Eight spin-½ electrons on Haldane's sphere at 2l = 17 with softened Coulomb repulsion in the n = 1 level, total spin 0

N = 8 spin-½ electrons share the 18 orbitals of one Landau level on a sphere, a finite shell with l = 17/2. That is the value 2l = (5/2) N − 3 of Halperin's singlet ν = 2/5 state. With n_m the number of pairs of angular momentum 2l − m (spin triplets for odd m, singlets otherwise), and Haldane's pseudopotentials V_m as coefficients,
H = 0.4725 n₀ + 0.407 n₁ + 0.3731 n₂ + 0.3328 n₃ + 0.3004 n₄ + 0.276 n₅ + 0.2575 n₆ + 0.2433 n₇ + 0.2321 n₈ + 0.2232 n₉ + 0.2161 n₁₀ + 0.2104 n₁₁ + 0.2059 n₁₂ + 0.2023 n₁₃ + 0.1995 n₁₄ + 0.1976 n₁₅ + 0.1963 n₁₆ + 0.1956 n₁₇.
These are the rounded values for 1/√(r² + 1) (in units of e²/εℓ) in the n = 1 Landau level, with r the chord in magnetic lengths ℓ and radius √(15/2). There is no neutralizing background. Bound the lowest energy E with total spin S = 0.

Bounds are rounded outwards (lower ones down, upper ones up), and the certificate's constant down. Gaps come from the printed numbers.

The 18 numbers n_m ≥ 0 sum to 28, of which S(S + 1)/2 + 3N(N − 2)/8 = 18 are triplets. Spread evenly over the pair states they give 8.410, the mean energy of all 2,372,112 states with S = S_z = 0. The best S = 0 vector in 274,842 occupation states (140 s) gives E ≤ 7.761. Gaps to the upper bound are given as shares of the 0.649 gained below that mean.

Minimizing ⟨H⟩ over mean n_m, under conditions that every state obeys, bounds E from below. The rank-k density multipole has the square G_k = 8 + 2 Σ R_k(m) n_m ≥ 0, where the 6j symbol in R_k(m) = 18(−1)^m{17/2 17/2 17−m; 17/2 17/2 k} makes it a polynomial in x = (17 − m)(18 − m)/161.5 − 1: R₁ = x, R₂ = (969 x² + 6 x − 323)/640. The spin density gives G′_k = 24 + 2 (Σ_triplet − 3 Σ_singlet) R_k n_m ≥ 0.
With G₁ alone, the minimum 7.363 has n₅ = 288/23, n₆ = 10 and n₇ = 126/23, where R₁ ≈ −0.034, −0.183, −0.319 and G₁ = 0.
With G₁ and G₂ alone, the minimum 7.685 has n₁ ≈ 1.42, n₄ = 10, n₅ ≈ 10.70 and n₁₇ ≈ 5.88, where R₂ ≈ 0.211, −0.479, −0.503, 1.000 and G₁ = G₂ = 0.
With G₁, …, G₃ alone, the minimum 7.688 has n₁ ≈ 3.29, n₄ ≈ 0.684, n₅ ≈ 14.71, n₆ ≈ 4.18 and n₁₆ ≈ 5.14, where R₃ ≈ −0.211, −0.205, 0.036, 0.252, −0.926 and G₁ = G₂ = G₃ = 0.
With G₁, …, G₅ alone, the minimum 7.691 has n₁ ≈ 3.09, n₄ ≈ 1.87, n₅ ≈ 14.91, n₆ ≈ 2.45, n₁₄ ≈ 3.35 and n₁₆ ≈ 2.32, where R₅ ≈ −0.465, 0.281, −0.009, −0.274, −0.117, −0.814 and G₁ = G₂ = G₃ = G₅ = 0.
Each row gives the bound, and the multipole that its minimum violates most (relative to its constant term), both from unrounded n_m.
conditions | E ≥ | gap | worst multipole | time
G_k, k ≤ 1 | 7.363 | 61% | G₂ = −18 | 1 ms
G_k, k ≤ 2 | 7.685 | 12% | G₇ = −12 | 2 ms
G_k, k ≤ 3 | 7.688 | 11% | G₅ = −5.6 | 2 ms
G_k, k ≤ 4 | 7.688 | 11% | G₅ = −5.6 | 2 ms
G_k, k ≤ 5 | 7.691 | 11% | G₆ = −3.0 | 2 ms
G_k, k ≤ 6 | 7.693 | 10% | G′₂ = −7.2 | 4 ms
G_k, k ≤ 8 | 7.693 | 10% | G′₂ = −7.3 | 6 ms
G_k, k ≤ 10 | 7.693 | 10% | G′₂ = −7.3 | 5 ms
G_k, k ≤ 12 | 7.694 | 10% | G′₂ = −2.0 | 5 ms
all G_k, G′_k | 7.694 | 10% | all ≥ 0 | 10 ms
Onsager's choice, subtracting the potential's own multipole expansion, gives 7.651 (gap 17%).

A rounded certificate for the full linear program subtracts
0.072 G₁ + 0.0209 G₂ + 0.002 G₃ + 0.0012 G₅ + 0.0012 G₆ + 0.0004 G₇ + 0.0001 G₁₁ − 0.0001 (triplets − 18)
from H, leaving the constant −0.78420 and pair energies ≥ 0.30263. So E ≥ 28·0.30263 − 0.78420 ≥ 7.689. The best trial state's excess of 0.072 over that sits, by unrounded values, in G₂ (30%), G₃ (22%), n₃ (11%), G₆ (10%), G₅ (10%) and n₂ (6%), with the other 11% in smaller terms. The unrounded certificate, which isn't printed, proves the stronger 7.694.

For cubic O, O†O + OO† has no three-body part, so it constrains the n_m too. Its positivity for O = a†a†a† (T1: 46 blocks up to 6×6, 70 ms) leaves the bound as it is. Adding O = a†a†a (T2: 51 blocks up to 18×18, 0.2 s) gives 7.727 (gap 5.2%). In all, 7.727 ≤ E ≤ 7.761, with the lower bound from the run with T2, whose own certificate isn't printed.

The mean n_m for m ≤ 9 at each optimum, and the structure factor from all the unrounded n_m (uncertified):
m | x | spread evenly | linear program | + T1, T2 | best trial
0 | 0.89 | 2.05 | 0 | 0.00 | 0.002
1 | 0.68 | 3.88 | 3.00 | 2.96 | 3.31
2 | 0.49 | 1.81 | 0 | 0.00 | 0.57
3 | 0.30 | 3.41 | 0 | 2.59 | 3.22
4 | 0.13 | 1.58 | 2.87 | 3.61 | 3.04
5 | −0.03 | 2.94 | 14.35 | 6.77 | 3.02
6 | −0.18 | 1.35 | 1.29 | 2.20 | 2.37
7 | −0.32 | 2.47 | 0 | 2.17 | 3.21
8 | −0.44 | 1.11 | 0.72 | 1.38 | 1.61
9 | −0.55 | 2.00 | 0 | 0.53 | 2.23
G_k/8 for k = 1, …, 12, linear program: 0, 0, 0, 3.15, 0, 0, 0, 2.19, 1.63, 0.68, 0, 0.17.
+ T1, T2: 0.00, 0.05, 0.43, 2.02, 0.56, 0.39, 0.58, 1.04, 1.10, 0.90, 0.72, 0.70.
Best trial: 0.00, 0.13, 0.95, 1.02, 0.74, 0.75, 0.72, 0.74, 0.85, 0.96, 1.00, 0.96.

The same conditions, spin by spin:
S | E ≥ | E ≤
0 | 7.727 | 7.761
1 | 7.727 | 7.760
2 | 7.727 | 7.758
3 | 7.728 | 7.758
4 | 7.734 | 7.754
No spin is excluded for the ground state. A Zeeman term −B S_z forces S = 4 when B > 0.026.